Six strictly correlated electrons in a row of four Gaussian dots

On a continuous line, the density ρ is a sum of normalized peaks, with weights 3 for exp(−x²), 1 for exp(−0.5(x − 4)²), 1 for exp(−2(x − 7)²) and 1 for exp(−0.5(x − 9)²). Pairs at distance d repel with w = 1/(d + 1). V is the least mean repulsion of any plan, a joint distribution of the six positions with density ρ.

Bounds on the repulsion are rounded outwards (lower ones down, upper ones up). Gaps come from the printed numbers.

Let N(x) be the mean number to the left of x. For falling, convex w, Seidl's plan is optimal (Colombo, De Pascale and Di Marino): draw t uniformly from (0, 1), and put the electrons where N(x) = t, t + 1, t + 2, t + 3, t + 4 and t + 5. It keeps the count in every interval as steady as whole numbers allow. Here the electrons' territories meet at x = −0.30, 0.30, 1.82, 5.99 and 7.67.

To bound its energy, cut t into K equal slices. Since w is convex, a pair's mean repulsion in a slice is at least w at its mean distance (Jensen), and at most the chord of w there, drawn across all distances that the positions' ranges allow (w at the least, if they are unbounded). For K = 5, with the chords from unrounded positions:
t | ranges of the positions | mean positions | repulsion ≥ | ≤
0 to 0.2 | −∞ to −1.06, −0.30 to −0.18, 0.30 to 0.44, 1.82 to 3.16, 5.99 to 6.57, 7.67 to 8.19 | −1.372, −0.241, 0.371, 2.643, 6.345, 7.910 | 3.692 | 3.985
0.2 to 0.4 | −1.06 to −0.79, −0.18 to −0.06, 0.44 to 0.59, 3.16 to 3.75, 6.57 to 6.86, 8.19 to 8.75 | −0.9118, −0.1189, 0.5155, 3.4681, 6.7223, 8.4759 | 3.697 | 3.730
0.4 to 0.6 | −0.79 to −0.60, −0.06 to 0.06, 0.59 to 0.78, 3.75 to 4.25, 6.86 to 7.09, 8.75 to 9.25 | −0.686, 0.000, 0.686, 4.000, 6.974, 9.000 | 3.643 | 3.669
0.6 to 0.8 | −0.60 to −0.44, 0.06 to 0.18, 0.78 to 1.06, 4.25 to 4.84, 7.09 to 7.34, 9.25 to 9.84 | −0.516, 0.119, 0.910, 4.532, 7.213, 9.532 | 3.553 | 3.583
0.8 to 1 | −0.44 to −0.30, 0.18 to 0.30, 1.06 to 1.82, 4.84 to 5.99, 7.34 to 7.67, 9.84 to ∞ | −0.371, 0.241, 1.331, 5.334, 7.493, 10.400 | 3.366 | 3.553

Averaging over the slices, with the last upper bound standing for V in gap/V:
K | V ≥ | V ≤ | gap/V | time
1 | 3.55 | 6.21 | 74% | 0.02 s
2 | 3.57 | 4.14 | 16% | 0.03 s
5 | 3.5902 | 3.7040 | 3.2% | 0.06 s
20 | 3.5955 | 3.6073 | 0.33% | 0.3 s
100 | 3.59613 | 3.59727 | 0.032% | 1 s
500 | 3.596187 | 3.596333 | 0.0041% | 6 s

The dual certificate is the Kantorovich potential u, whose slope at x is the leftward force from the other electrons when one is at x. With u(−∞) = 0, uncertified and from unrounded positions:
x | ρ | N(x) | the others | u′ | u
−1 | 0.62 | 0.236 | −0.2, 0.5, 3.3, 6.6, 8.3 | 0.52 | 1.48
0 | 1.7 | 1.500 | −0.7, 0.7, 4.0, 7.0, 9.0 | 0.07 | 1.93
1 | 0.63 | 2.765 | −0.5, 0.2, 4.7, 7.3, 9.7 | −0.39 | 1.62
2 | 0.085 | 3.016 | −1.8, −0.3, 0.3, 6.1, 7.7 | −0.21 | 1.35
3 | 0.24 | 3.159 | −1.1, −0.2, 0.4, 6.5, 8.1 | −0.10 | 1.20
4 | 0.40 | 3.500 | −0.7, 0.0, 0.7, 7.0, 9.0 | −0.03 | 1.14
5 | 0.24 | 3.841 | −0.4, 0.2, 1.1, 7.4, 10.0 | 0.02 | 1.13
6 | 0.17 | 4.001 | −2.3, −0.3, 0.3, 1.8, 7.7 | 0.05 | 1.18
7 | 0.86 | 4.521 | −0.7, 0.0, 0.7, 4.1, 9.1 | −0.005 | 1.23
8 | 0.35 | 5.136 | −1.2, −0.2, 0.4, 2.9, 6.5 | −0.22 | 1.12
9 | 0.40 | 5.500 | −0.7, 0.0, 0.7, 4.0, 7.0 | −0.17 | 0.93
10 | 0.24 | 5.841 | −0.4, 0.2, 1.1, 5.0, 7.4 | −0.13 | 0.78
11 | 0.054 | 5.977 | −0.3, 0.3, 1.6, 5.8, 7.6 | −0.10 | 0.66

Moving the peaks, with their shapes fixed (K = 200):
centres | V ≥ | V ≤
0, 2, 3.5, 4.5 | 4.98047 | 4.98106
0, 3, 5.25, 6.75 | 4.12324 | 4.12375
0, 6, 10.5, 13.5 | 2.99936 | 2.99992
0, 8, 14, 18 | 2.67137 | 2.67211